Binary alloy on the simple cubic lattice, with V₁, V₃ and W

The infinite simple cubic lattice consists of the integer points (x, y, z), with metric R² = x² + y² + z². Each site has an occupation n = 0 or 1, and H = Σ V nᵢnⱼ + Σ W nᵢnⱼnₖ, counting each pair once, with couplings labelled by symmetry class. A solute atom has n = 1, and a host atom n = 0. W acts on every image of the straight row (0,0,0), (1,0,0), (2,0,0) (3 per site).

class | R² | example | pairs per site
1 | 1 | (0,0,0) to (1,0,0) | 3
3 | 3 | (0,0,0) to (1,1,1) | 4

Bound the least energy per site E₀ at each concentration θ from 0 to 1, for (V₁, V₃, W) = (5, −1, −1), (10, 1, 1), (10, −2, 1), (−6, 3, 1) and (8, −1, 1).

With spatial averages θ = ⟨n⟩, P = ⟨nᵢnⱼ⟩ and T = ⟨nᵢnⱼnₖ⟩, the energy per site is E = 3V₁P₁ + 4V₃P₃ + 3WT. An inequality that holds in every state of a small cluster can be averaged over all the cluster's symmetry images. That makes it a linear constraint on these moments in any configuration, periodic or not. Below, a, b, c, … are the values on a cluster's sites, in order, and brackets give the classes of their pairs. Coexisting domains of two structures attain the chord between their points (θ, E). Kanamori's method proves a chord to be E₀ by writing E minus the chord as a sum of nonnegative terms.

For (5, −1, −1), E = 15P₁ − 4P₃ − 3T. A search of periodic cells suggests these structures, with moments (θ, P₁, P₃, T):
I: the pure host; (0, 0, 0, 0); E = 0
II: solute atoms only at (0,0,0), with periods (1,1,1), (1,−1,1), (−1,1,1) (4-site cell, space group Im-3m); (1/4, 0, 1/4, 0); E = −1
III: solute atoms only where x + y + z ≡ 0 mod 2 (2-site cell, rock-salt order); (1/2, 0, 0, 0); E = 0
IV: host atoms only at (0,0,0), with periods (1,1,1), (1,−1,1), (−1,1,1) (4-site cell, space group Im-3m); (3/4, 1/2, 3/4, 1/2); E = 3
V: the pure solute; (1, 1, 1, 1); E = 8

On the pair a (0,0,0), b (1,1,1) [in class 3], L₁ = ⟨a(1−b)⟩ = θ − P₃ ≥ 0.
On the straight row a (0,0,0), b (1,0,0), c (2,0,0) [ab, bc in class 1; abc in T], ⟨ab(1−c) + bc(1−a)⟩ = 2P₁ − 2T, so L₂ = P₁ − T ≥ 0.
Chord I–II is exact, as E + 4θ = 4L₁ + 3L₂ + 12P₁ ≥ 0.
On a (0,0,0), b (1,0,0), c (0,1,0), d (0,0,1), e (1,1,1) [ab, ac, ad in class 1; bc, bd, be, cd, ce, de in a further class 2, with R² = 2; ae in 3], the integer N = 2a+b+c+d−e has ⟨N⟩ = 4θ and ⟨N²⟩ = 8θ + 12P₁ − 4P₃, so (N−1)(N−2) ≥ 0 gives L₃ = 1 − 2θ + 6P₁ − 2P₃ ≥ 0.
Chord II–III is exact, as E − (4θ − 2) = 3L₂ + 2L₃ ≥ 0.
On the sites of L₃, N = 2a+b+c+d−e has ⟨N⟩ = 4θ and ⟨N²⟩ = 8θ + 12P₁ − 4P₃, so (N−2)(N−3) ≥ 0 gives L₄ = 3 − 6θ + 6P₁ − 2P₃ ≥ 0.
Chord III–IV is exact, as E − (12θ − 6) = 3L₂ + 2L₄ ≥ 0.
On (0,0,0), (1,0,0) [in class 1], L₅ = ⟨(1−a)(1−b)⟩ = 1 − 2θ + P₁ ≥ 0.
Chord IV–V is exact, as E − (20θ − 12) = 4L₁ + 3L₂ + 12L₅ ≥ 0.

The formation energies E − 8θ are −3 (II), −4 (III) and −3 (IV). A linear program at fixed θ also bounds E₀, starting from the range that the one-site moment leaves each term alone (Fréchet's inequalities). The table gives its bound at the θ of II, III and IV as larger clusters are admitted, and the worst gap there, relative to the 19/8 by which III beats a random arrangement with the same θ, which has E = 19/8.

θ | 1/4 | 1/2 | 3/4 | gap
each term alone (Fréchet) | −7/4 | −7/2 | 9/4 | 147%
plus L on ≤ 3 sites | −1 | −2 | 3 | 84%
plus L on ≤ 5 sites | −1 | 0 | 3 | 0

For (10, 1, 1), E = 30P₁ + 4P₃ + 3T. The candidates are:
I: θ = 0, E = 0
III: θ = 1/2, E = 0
VI: host atoms only where x + y − z ≡ 0 mod 3 (3-site cell, space group P-3m1); (2/3, 1/3, 5/12, 0); E = 35/3
VII: host atoms only where x + y − z ≡ 0 mod 4 (4-site cell, space group R-3m); (3/4, 1/2, 1/2, 1/4); E = 71/4
V: θ = 1, E = 37

Chord I–III is exact, as E = 30P₁ + 4P₃ + 3T ≥ 0.
On a (−1,0,0), b (0,0,0), c (1,0,0), d (0,−1,1), e (0,1,1), add these lines, whose means follow the arrows:
  −(a + c) − 2(d + e) → −6θ
  −(ab + bc) → −2P₁
  ad + ae + cd + ce → 4P₃
  de − ac → 0, in a further class 4, with R² = 4
  2abc → 2T
Over 2⁵ states the least sum is −3, so L₆ = 3 − 6θ − 2P₁ + 4P₃ + 2T ≥ 0.
Chord III–VI is exact, as E − (70θ − 35) = 32L₅ + L₆ + T ≥ 0.
On the sites of L₂, L₇ = ⟨b(1−a)(1−c)⟩ = θ − 2P₁ + T ≥ 0.
Chord VI–VII is exact, as E − (73θ − 37) = 34L₅ + L₆ + L₇ ≥ 0.
On the sites of L₁, L₈ = ⟨(1−a)(1−b)⟩ = 1 − 2θ + P₃ ≥ 0.
Chord VII–V is exact, as E − (77θ − 40) = 36L₅ + 3L₇ + 4L₈ ≥ 0.
The formation energies E − 37θ are −37/2 (III), −13 (VI) and −10 (VII).

For (10, −2, 1), E = 30P₁ − 8P₃ + 3T. The candidates are:
I: θ = 0, E = 0
II: θ = 1/4, E = −2
III: θ = 1/2, E = 0
VI: θ = 2/3, E = 20/3
IV: θ = 3/4, E = 21/2
V: θ = 1, E = 25

Chord I–II is exact, as E + 8θ = 8L₁ + 30P₁ + 3T ≥ 0.
Chord II–III is exact, as E − (8θ − 4) = 4L₃ + 6P₁ + 3T ≥ 0.
On a (−1,0,0), b (0,0,0), c (1,0,0), d (0,1,0), e (0,0,1), f (0,1,1), add:
  2(a + c) − 4(b + f) − 5(d + e) → −14θ
  4(df + ef) + 2(bd + be) → 12P₁
  −2(af + cf) → −4P₃
  3de + bf − (ad + ae + cd + ce) → 0, in class 2
  abc → T
Over 2⁶ states the least sum is −7, so L₉ = 7 − 14θ + 12P₁ − 4P₃ + T ≥ 0.
Chord III–VI is exact, as E − (40θ − 20) = 6L₅ + 2L₉ + T ≥ 0.
On a (0,0,−1), b (0,0,0), c (1,0,0), d (−1,1,0), e (0,1,0), f (1,1,0), g (0,0,1), add:
  2d + a + g − 4(b + c + e) → −8θ
  2(bc + be + cf) + ab + bg → 8P₁
  −2(ad + af + dg + fg) → −8P₃
  2ce − 2bd → 0, in class 2
  2(abg + def) → 4T
Over 2⁷ states the least sum is −6, so L₁₀ = 3 − 4θ + 4P₁ − 4P₃ + 2T ≥ 0.
Chord VI–IV is exact, as E − (46θ − 24) = 14L₅ + L₉ + L₁₀ ≥ 0.
On a (−1,0,0), b (0,0,0), c (1,0,0), d (0,1,1) [ab, bc in 1; ad, cd in 3; abc in T], ⟨2ac(1−d) + a(1−b)(1−c) + 2d(1−a)(1−c) + c(1−a)(1−b)⟩ = 4θ − 2P₁ − 4P₃ + 2T, so L₁₁ = 2θ − P₁ − 2P₃ + T ≥ 0.
Chord IV–V is exact, as E − (58θ − 33) = 2L₁ + 33L₅ + 3L₁₁ ≥ 0.
The formation energies E − 25θ are −33/4 (II), −25/2 (III), −10 (VI) and −33/4 (IV).

For (−6, 3, 1), E = −18P₁ + 12P₃ + 3T. The candidates are:
I: θ = 0, E = 0
VIII: solute atoms only where z ≡ 0 mod 2 (2-site cell, space group P4/mmm); (1/2, 1/3, 0, 1/3); E = −5
IX: host atoms only where z ≡ 0 mod 3 (3-site cell, space group P4/mmm); (2/3, 5/9, 1/3, 4/9); E = −14/3
V: θ = 1, E = −3

On a (−1,0,0), b (0,0,0), c (1,0,0), d (0,1,0), e (0,1,1), add:
  b + d → 2θ
  −(ab + bc + bd + de) → −4P₁
  ae + ce → 2P₃
  abc → T
Over 2⁵ states the least sum is 0, so L₁₂ = 2θ − 4P₁ + 2P₃ + T ≥ 0.
Chord I–VIII is exact, as E + 10θ = 2L₂ + 5L₁₂ + 2P₃ ≥ 0.
On the tetrahedron a (1,1,0), b (1,0,0), c (0,0,0), d (0,0,1) [ab, bc, cd in 1; da in 3], one of a = b, b = c, c = d, d ≠ a must fail. Their failure rates obey 3(2θ − 2P₁) + (1 − 2θ + 2P₃) ≥ 1, or L₁₃ = 2θ − 3P₁ + P₃ ≥ 0.
On a cluster of 9 sites, optimized weights (not listed), checked on all 2⁹ states, give L₁₄ = 17 − 26θ − 21P₁ + 24P₃ + 9T ≥ 0.
Chord VIII–IX is exact, as E − (2θ − 6) = (1/3)L₈ + (11/3)L₁₃ + (1/3)L₁₄ ≥ 0.
Chord IX–V is exact, as E − (5θ − 8) = 3L₇ + 8L₈ + 4L₁₃ ≥ 0.
The formation energies E + 3θ are −7/2 (VIII) and −8/3 (IX).

For (8, −1, 1), E = 24P₁ − 4P₃ + 3T. The candidates are:
I: θ = 0, E = 0
II: θ = 1/4, E = −1
III: θ = 1/2, E = 0
VI: θ = 2/3, E = 19/3
X: host atoms only at (0,0,0), (1,1,3), with periods (2,2,0), (2,0,2), (0,2,2) (16-site cell, space group Fd-3m); (7/8, 3/4, 13/16, 5/8); E = 133/8
V: θ = 1, E = 23

Chord I–II is exact, as E + 4θ = 4L₁ + 24P₁ + 3T ≥ 0.
Chord II–III is exact, as E − (4θ − 2) = 2L₃ + 12P₁ + 3T ≥ 0.
Chord III–VI is exact, as E − (38θ − 19) = 12L₅ + L₉ + 2T ≥ 0.
On a (0,0,−1), b (−1,−1,0), c (0,−1,0), d (1,−1,0), e (−1,0,0), f (0,0,0), g (1,0,0), k (−1,1,0), l (0,1,0), m (1,1,0), o (0,−1,1), p (−1,0,1), r (0,0,1), s (1,0,1), t (0,1,1), add:
  8r + 4a + o + p + s + t − 2(c + e + g + l) − 4f → 4θ
  −(or + pr + rs + rt) → −4P₁
  −2(ab + ad + ak + am + br + cp + cs + dr + eo + et + go + gt + kr + lp + ls + mr) → −32P₃
  2(ce + cg + el + gl) − 2(cr + er + gr + lr) → 0, in class 2
  4(ort + prs) + 2(afr + bcd + bek + cfl + dgm + efg + klm) → 22T
Over 2¹⁵ states the least sum is −12, so L₁₅ = 6 + 2θ − 2P₁ − 16P₃ + 11T ≥ 0.
On a cluster of 14 sites, optimized weights (not listed), checked on all 2¹⁴ states, give L₁₆ = 22 − 18θ + 7P₁ − 28P₃ + 18T ≥ 0.
Chord VI–X is not proved: E − ((247/5)θ − 2263/85) = (2101/85)L₅ + (5/17)L₇ + (16/85)L₁₅ + (3/85)L₁₆ ≥ 0 falls 2/85 short, at moments (14/17, 11/17, 49/68, 8/17) for which no structure was found.
Chord X–V is exact, as E − (51θ − 28) = 28L₅ + L₇ + 2L₁₁ ≥ 0.
The formation energies E − 23θ are −27/4 (II), −23/2 (III), −9 (VI) and −7/2 (X).

The searches whose results were kept took 5 s.